Bose–Bose mixture on the simple orthorhombic lattice at filling 1/2 + 1/2

Each site of the infinite simple orthorhombic lattice holds any number of bosons a and b, with n = n_a + n_b. A site has 2 a-axis bonds, 2 b-axis bonds and 2 c-axis bonds.
H = −Σ_a-axis K_ij − 3 Σ_b-axis K_ij − 3 Σ_c-axis K_ij + Σ u_i, with K_ij = a_i†a_j + ¼b_i†b_j + h.c. and u = 30n_a(n_a − 1) + 30n_b(n_b − 1) − 15n_a n_b.
Bound e, the lowest energy per site at mean density ⟨n_a⟩ = 1/2 and ⟨n_b⟩ = 1/2.

Bounds and percentage ranges are rounded outwards (lower ends down, upper ends up). Gaps and other percentages come from the printed numbers.

Anderson's bound writes H as a sum of overlapping cluster Hamiltonians h, each at least its lowest level. A chemical potential handles the density: replacing u by v = u + 8n shifts e by 8. Each h conserves N = Σ n, so small N can be diagonalized (levels at or near the minimum are rounded down, to certified floors). For the tail of large N, h is bounded by a sum of one-site floors, since K_ij ≤ κ_i + κ_j with κ = n_a + ¼n_b, and minimizing over the composition gives u ≥ (45/4)n² − 30n. Of the coefficients of n_a and n_b, the lower is used for n.
An a-axis bond has h = −K₁₂ + (1/14)(v₁ + v₂). On |a, b⟩, |ab, 0⟩ (symmetrized) it is [8/7, −5/4; −5/4, 1/14]. For N = 0…6 the lowest levels, with their (N_a, N_b), are 0, −0.429 (1, 0), −0.7529 (1, 1), −0.424 (2, 1), −0.704 (2, 2), 1.592 (3, 2), 4.312 (3, 3). For whole n the floor is (45/56)n² − (18/7)n ≥ 3n − 531/56 on each end, so h ≥ 3N − 531/28, which is at least 2.0357 from N = 7 on.
A b-axis bond has 3 times the h of an a-axis bond.
A c-axis bond has 3 times the h of an a-axis bond.
So e ≥ −8 − 0.7529 − 2.2587 − 2.2587 ≥ −13.271.

Trial states bound e from above. The best Gutzwiller product of one-site states that was found has probabilities P(0), P(1), … ≈ 0.351, 0.310, 0.327, 0.012, <0.001, … with |⟨a⟩| = 0.57 and |⟨b⟩| = 0.49. From its unrounded amplitudes, on-site energy −4.328 and hopping −5.433 give e ≤ −9.761. Products of clusters of 2 sites, holding 1/2 of the c-axis bonds, give −9.822. Those of 3 sites, holding 2/3 of the c-axis bonds, give −9.844.

In the table, a cluster's bonds first have equal weights within a class, each with its share of its ends. Then each u, n_a, n_b and bond gets its own weight. The chemical potential is optimized for every entry. Sectors up to the listed N are certified one by one, on symmetric states, which hold the lowest level by Perron–Frobenius. Gaps from the reweighted bounds to −9.844 are relative to T = 5.47, the size of the hopping energy in the cluster product.
clusters | sites | N ≤ | states in the largest sector | e ≥ (equal) | e ≥ (reweighted) | gap | seconds
bonds | 2, 2, 2 | 18 | 50 | −13.270 | −13.270 | 63% | 3
pairs of adjacent bonds of one class | 3, 3, 3 | 11 | 300 | −11.753 | −11.694 | 34% | 4
4-rings | 4, 4, 4 | 14 | 3600 | −11.664 | −11.420 | 29% | 21

Once averaged over the lattice's symmetries, a state has the same ⟨n⟩, ⟨u⟩ and ⟨K⟩ throughout each class, and reweighting exploits that. The optimum of the equally weighted 4-rings has these uncertified averages:
part | averages | its best share of the class's u or K
α: 4 sites of degree 2 | ⟨n⟩ = 1.00, ⟨u⟩ = −5.12 | 0.14
2 a-axis bonds α–α | ⟨K⟩ = 0.58 | 0.50
2 b-axis bonds α–α | ⟨K⟩ = 1.09 | 0.17
β: 4 sites of degree 2 | ⟨n⟩ = 1.00, ⟨u⟩ = −5.12 | 0.14
2 a-axis bonds β–β | ⟨K⟩ = 0.58 | 0.50
2 c-axis bonds β–β | ⟨K⟩ = 1.09 | 0.17
γ: 4 sites of degree 2 | ⟨n⟩ = 1.00, ⟨u⟩ = −4.85 | 0.72
2 b-axis bonds γ–γ | ⟨K⟩ = 0.94 | 0.83
2 c-axis bonds γ–γ | ⟨K⟩ = 0.94 | 0.83
After reweighting, ⟨u⟩ = −4.84 on sites, ⟨K⟩ = 0.94 on a-axis bonds, ⟨K⟩ = 0.94 on b-axis bonds and ⟨K⟩ = 0.94 on c-axis bonds. Leaving the weights of n, of u or of the bonds unoptimized gives −11.569, −11.608 or −11.660. With all weights free, also making equivalent sites agree on every P(n) up to n = 4 adds nothing visible. Thus −11.420 ≤ e ≤ −9.844, and the Gutzwiller bound is too high by 1.5% to 31% of T.

With the hopping scaled by s, using reweighted pairs of adjacent bonds of one class:
s | e ≥ | Gutzwiller e ≤
1/4 | −7.813 | −7.499
1/2 | −8.737 | −7.636
3/4 | −10.094 | −8.515
5/4 | −13.435 | −11.200
3/2 | −15.265 | −12.764
2 | −19.088 | −16.135
As e is concave in s, the true hopping energy at s = 1 is at least (−19.088 + 9.844)/1 = −9.244 and at most (−9.844 + 7.813)/0.75 = −2.708.